Ground state of 6 particles with the image-screened repulsion 1/r − 1/√(r² + 1) in a 2D harmonic trap

6 identical classical particles move in 2 dimensions, each with the energy U = ρ²/2 at distance ρ from the centre. Each of the 15 pairs adds v = 1/r − 1/√(r² + 1), with r the straight-line distance. Enclose the lowest energy E₀ over all configurations.

Bounds, including the cost of any other n, are rounded outwards (lower ones down, upper ones up). Gaps come from the printed bounds.

The tangent in r² at r = 1.41 gives v ≥ 0.29288 − 0.081566r² (rounded outwards). As Σ_pairs r² ≤ 6 Σρ², each particle is left with U − 0.489396ρ² ≥ 0, and E₀ ≥ 4.393. A regular 6-gon at ρ = 0.98 has the distances 0.98, 1.697, 1.96. Unrounded, they give v = 0.3062, 0.08154, 0.05573, with U = 0.4802, so E₀ ≤ 5.375.

The best of 600 numerical descents (5 mirror lines), with its particles grouped by ρ, and with distances and energies from the unrounded positions:
particles | ρ | azimuths φ (°) | nearest r | ΣU | Σv within
1 | 0 | – | 1.064 | 0 | 0
5 | 1.064 | 0 72 144 216 288 | 1.064 | 2.83110 | 1.13038
Pairs between rows add 1.27455. The total, verified and rounded up, gives E₀ ≤ 5.23603.

Let K(x, x′) = Σ_m K_m(ρ, ρ′) cos m(φ − φ′). If each K_m is a positive semidefinite form in a few functions of ρ, then Σ_ij K, with i = j included, is a sum of squares. Subtracting it and sharing the one-body terms among the pairs gives E₀ ≥ 15 min [v − 2K(x, x′) + W(x) + W(x′)] with W = [U − K(x, x)]/5. With functions adapted to the trial configuration above, a semidefinite program picks K at sampled positions, and the minimum is then bounded rigorously on small cells, and far out by the growth of U. Its dual, the relaxed optimum, is a pair distribution that no configuration need have. The table gives its (uncertified) particle count and mean ρ in zones cut midway between the rows above. Gaps are relative to 6a|v′(a)| = 3.48, with a = 1.06 the median nearest distance.
functions for m = 0, 1, … | relaxed optimum | lower bound | gap | seconds
2 1 1 | 0.61 at 0.04, 5.39 at 0.94 | 4.759 | 14% | 4.3
3 1 1 1 | 0.44 at 0.41, 5.56 at 0.91 | 4.814 | 12% | 4.0
4 2 2 2 1 1 | 1 at ≈0, 5 at 1.06 | 5.23579 | 0.0069% | 4.7

A harmonic costs nothing on a thin ring where its own sum vanishes. On the trial's largest row, the unrounded angles give Σ_ij cos m(φ − φ′) = 0, 0, 0, 0, 25 for m = 1 to 5. Most of the best kernel's gap of 0.00024 is lost in passing from sampled positions to whole cells.

The number n of particles with ρ < 0.5 is 1 in the trial and 1 in the best kernel's relaxed optimum. Once n is fixed, pairs with two, one or no particles there can have separate minima. For n = 1 a new kernel gives 5 × 0.3531648 + 10 × 0.34699946 ≥ 5.23581. One more kernel is made for n = 0 and one for n = 2 to 6 together (14 s in all), and each n takes the best bound from any kernel, the earlier ones included:
n | E, at least
0 | 5.26188
1 | 5.23581
2 | 5.32120
3 | 5.47662
4 to 6 | 5.59609
Every ground state thus has n = 1, and any other n costs at least 0.025 more. In all, 5.23581 ≤ E₀ ≤ 5.23603, a gap of 0.0063% against the tangent's 24%.